5 to 17 fermions held together by an exponential well

N identical fermions move in the three-dimensional continuum at zero total momentum, with H = Σpᵢ²/2m + Σv(rᵢⱼ) over all pairs and v(r) = −4 exp(−r). Units are ħ = m = 1. They have two spin states. Bound the bottom E of the spectrum when these hold 3 + 2, 6 + 2 or 14 + 3 particles.

Bounds are rounded outwards (lower ones down, upper ones up), with each boson energy in the summary rounded up. Gaps come from the printed numbers.

Pairs. At zero total momentum H is the sum over pairs of ap² + v with a = 2/N (Hall–Post), so an even pair is above that operator's lowest even level, and an odd pair above its lowest odd one (0 if there is none). Even pairs outnumber odd ones by at most Σ(column − row) over the Young diagram whose columns are the spin populations.
Stars. H is also half the sum, over each choice of a central particle, of the others moving independently around it in ap² + v with a = 1/(N − 1) (Lévy-Leblond). They must fill its levels by Pauli's rule. Let Fₙ be the sum of the lowest n states; labels such as 1p count the levels within a partial wave. A spin state with n particles then contributes [(N − n)Fₙ + nFₙ₋₁]/2.
Upper bounds come from determinants of oscillator orbitals, the lowest being exp(−r²/2s), filled in the order x, y, z, xx, xy, xz, yy, …. With Q quanta, their internal kinetic energy is (Q + (3/2)(N − 1))/2s, and their potential energy is a sum of Talmi integrals Iₖ, the means of v in the densities r²ᵏ exp(−r²/2s). As v is concave in r², any tangent α + λr² lies above it, and that solvable problem bounds E from the same side (envelope theory).

N = 3 + 2. At a = 2/5 the even and odd levels are at least −0.8730 and −0.1337. The diagram gives −2, so at least 6 of the 10 pairs are odd, and E ≥ 4 × (−0.8730) + 6 × (−0.1337) ≥ −4.295. At a = 1/4 the lowest states are at or above −1.1805 (1s) and −0.3995 (1p ×3), so E ≥ F₃ + 3 F₂ + F₁ = 1 × (−1.9795) + 3 × (−1.5800) + 1 × (−1.1805) ≥ −7.900. The determinant has Q = 3 and ⟨H⟩ = 4.5/s + (7/2)I₀ + (11/2)I₁ + I₂. At s = 0.777, I₀, I₁, … ≈ −1.1498, −0.72734, −0.50240, so ⟨H⟩ ≈ 5.792 − 8.527 and E ≤ −2.735. The tangent at r = 1.88 has α ≈ −1.184 and λ ≈ 0.1623, so E ≤ 10α + 9√(10λ) ≤ −0.374.

N = 6 + 2. At a = 1/4 the even and odd levels are at least −1.181 and −0.400. The diagram gives −14, so at least 21 of the 28 pairs are odd, and E ≥ 7 × (−1.181) + 21 × (−0.400) ≥ −16.67. At a = 1/7 the lowest states are at or above −1.538 (1s), −0.770 (1p ×3), −0.470 (2s) and −0.274 (1d ×5), so E ≥ F₆ + 3 F₅ + 3 F₂ + F₁ = 1 × (−4.592) + 3 × (−4.318) + 3 × (−2.308) + 1 × (−1.538) ≥ −26.01. The determinant has Q = 8 and ⟨H⟩ = 9.25/s + (91/16)I₀ + (311/16)I₁ − (63/16)I₂ + (109/16)I₃. At s = 0.538, I₀, I₁, … ≈ −1.3887, −0.94689, −0.69532, −0.53313, so ⟨H⟩ ≈ 17.193 − 27.198 and E ≤ −10.00. The tangent at r = 1.67 has α ≈ −1.3817 and λ ≈ 0.22545, so E ≤ 28α + 18.5√(16λ) ≤ −3.55.

N = 14 + 3. At a = 2/17 the even and odd levels are at least −1.657 and −0.903. The diagram gives −91, so on average at least 113.5 of the 136 pairs are odd, and E ≥ 22.5 × (−1.657) + 113.5 × (−0.903) ≥ −139.8. At a = 1/16 the lowest states are at or above −2.020 (1s), −1.331 (1p ×3), −0.993 (2s), −0.828 (1d ×5), −0.620 (2p ×3) and −0.452 (1f ×7), so E ≥ 1.5 F₁₄ + 7 F₁₃ + 7 F₃ + 1.5 F₂ = 1.5 × (−13.458) + 7 × (−13.006) + 7 × (−4.682) + 1.5 × (−3.351) ≥ −149.1. The determinant has Q = 29 and ⟨H⟩ = 26.5/s + (223/16)I₀ + (6171/64)I₁ − (1047/16)I₂ + (3689/32)I₃ − (449/8)I₄ + (2043/64)I₅. At s = 0.296, I₀, I₁, … ≈ −1.7884, −1.3440, −1.0680, −0.87661, −0.73531, −0.62665, so ⟨H⟩ ≈ 89.53 − 164.42 and E ≤ −74.8. The tangent at r = 1.36 has α ≈ −1.725 and λ ≈ 0.3774, so E ≤ 136α + 53√(34λ) ≤ −44.7.

Summary. The first bound puts every pair in the even level. The gap is between the best lower bound and the upper one, relative to the size of the lower bound.
N | no Pauli rule | parity | stars | upper bound | gap
3 + 2 | −8.730 | −4.295 | −7.900 | −2.735 | 36% (parity)
6 + 2 | −33.07 | −16.67 | −26.01 | −10.00 | 40% (parity)
14 + 3 | −225.4 | −139.8 | −149.1 | −74.8 | 46% (parity)
Subtracting the energy of a Gaussian state of as many bosons proves that antisymmetry costs at least −4.295 + 8.410 = 4.115 for N = 5, −16.67 + 32.36 = 15.69 for N = 8 and −139.8 + 223.0 = 83.2 for N = 17.